A moment hierarchy for spins 1 and 2 on an elongated hexagonal cupola

Sites 1…12 have spin s = 2; sites 13…30 have spin s = 1. H = Σ J Sᵢ·Sⱼ over 54 bonds:
J = 4 on the path 1–2–…–12, 1–12, 1–13, 1–25, 2–14, 2–25, 3–15, 3–26, 4–16, 4–26, 5–17, 5–27, 6–18, 6–27, 7–19, 7–28, 8–20, 8–28, 9–21, 9–29, 10–22, 10–29, 11–23, 11–30, 12–24, 12–30
J = 3 on the path 13–14–…–24, the path 25–26–…–30, 13–24, 25–30
It has 9.5×10¹⁶ states and 12 site symmetries. Enclose its ground-state energy E₀.

Bounds are rounded outwards (lower ones down, upper ones up). Gaps and percentages come from the printed bounds.

Luttinger–Tisza. As a matrix, J + diag(μ) ⪰ 0 for μ = 10.37 on {1…12}, 12.77 on {13…24} and 9.52 on {25…30}. Then H + ½Σ μSᵢ² is a sum of squares, and E₀ ≥ −½Σ μ s(s+1) = −½(12×10.37×6 + 12×12.77×2 + 6×9.52×2) ≥ −583.68. With s² instead, unentangled states have ⟨H⟩ ≥ −354.06.

Or split H into solvable pieces and their symmetry images, and add up the minima. S(A) sums the spins on the sites A:
  1.5 S₁₃·S(1,14,24) ≥ −1.5×1×(4 + 1) = −7.5 [12 images]
  2 S₁·S(12,13) ≥ −2×2×(3 + 1) = −16 [12 images]
  2 S(1,2,25)² ≥ 0; likewise S(3,4,26)², S(5,6,27)², S(7,8,28)², S(9,10,29)² and S(11,12,30)²
  1.5 S₂₅·S(26,30) ≥ −1.5×1×(2 + 1) = −4.5 [6 images]
  0.5 S₁·S₁₃ ≥ −0.5×1×(2 + 1) = −1.5 [12 images]
Pairs in several pieces get their full J: 2×2 = 4 on 1–12; 2 + 1.5 + 0.5 = 4 on 1–13; 2×1.5 = 3 on 13–14, 13–24, 25–26 (and pairs equivalent by symmetry). Subtract the squares' s(s+1) terms, 12×2 + 24×6 = 168. So E₀ ≥ −12×7.5 − 12×16 − 6×4.5 − 12×1.5 − 168 = −495. Luttinger–Tisza's optimum would make 1.5 S₁₃·S(1,14,24) ≈ −11.0, below its minimum.

Matrix-product states of spin 0 keeping 10, 30, 100 and 300 multiplets (110 s) certify E₀ ≤ −395.80, −409.26, −413.71 and −414.64. From below, minimize ⟨H⟩ over moments that obey ⟨O†O⟩ ≥ 0 for O in a growing span of operators, and two commutator conditions that any ground state meets. Quadratics are Sᵢ·Sⱼ, Sᵢ×Sⱼ and the symmetric traceless tensors SᵢᵃSⱼᵇ (also with i = j). Gaps are relative to the best trial energy, −414.64:
  the identity and the 30 spins, which is Luttinger–Tisza with the best μ (45 moments, <0.1 s): E₀ ≥ −583.40, gap 41%
  + quadratics on the 54 bonds (598 moments, 0.4 s): E₀ ≥ −426.62, gap 2.9%
  + quadratics on 144 pairs within distance 2 (2594 moments, 8 s): E₀ ≥ −423.82, gap 2.2%
  + ⟨[H, Sᵢ·Sⱼ×Sₖ]⟩ = 0 on connected sites (2594 moments, 13 s): no gain at this precision
  + ⟨[O†, [H, O]]⟩ ≥ 0 on bonds (2594 moments, 13 s): no gain at this precision
So −14.128 ≤ E₀/30 ≤ −13.821. Entanglement gains at least −354.06 + 414.64 = 60.58, and the enclosure's width, 9.18, is 15% of that.

The quadratics gain 159.58 in reaching −423.82. That bound falls to −437.40 (9% of the gain lost) without Sᵢ·Sⱼ, falls to −515.46 (57% of the gain lost) without Sᵢ×Sⱼ and barely changes without the tensors.

Uncertified mean ⟨Sᵢ·Sⱼ⟩ in the last relaxation (trial state in brackets), for 84 of the 435 pairs:
  distance 1: −3.92 (−3.97) on 6 pairs like 1–2, −4.59 (−4.56) on 6 pairs like 1–12, −2.45 (−2.44) on 12 pairs like 1–13, −0.78 (−0.60) on 12 pairs like 1–25, −1.12 (−1.11) on 6 pairs like 13–14, −1.19 (−1.16) on 6 pairs like 13–24, −1.29 (−1.29) on 6 pairs like 25–26
  distance 2: 2.99 (3.06) on 12 pairs like 1–3
  distance 3: −3.12 (−3.02) on 6 pairs like 1–4
  distance 4: 3.03 (2.83) on 12 pairs like 1–5
The pieces' gap of 19% arises as the trial state's unrounded correlations give 1.5 S₁₃·S(1,14,24) ≈ −7.06 against −7.5, 2 S₁·S(12,13) ≈ −14.0 against −16, 2 S(1,2,25)² ≈ 7.3 against 0, 1.5 S₂₅·S(26,30) ≈ −3.86 against −4.5 and 0.5 S₁·S₁₃ ≈ −1.22 against −1.5.

With ⟨H⟩ at most the trial energy, quadratics and commutators certify that in any ground state ⟨Sᵢ·Sⱼ⟩, averaged over the 12 pairs like 1–25, is in [−1.18, −0.25], out of [−3, 2]. Likewise S(S+1) ≤ 28.7, so the total spin is at most 4.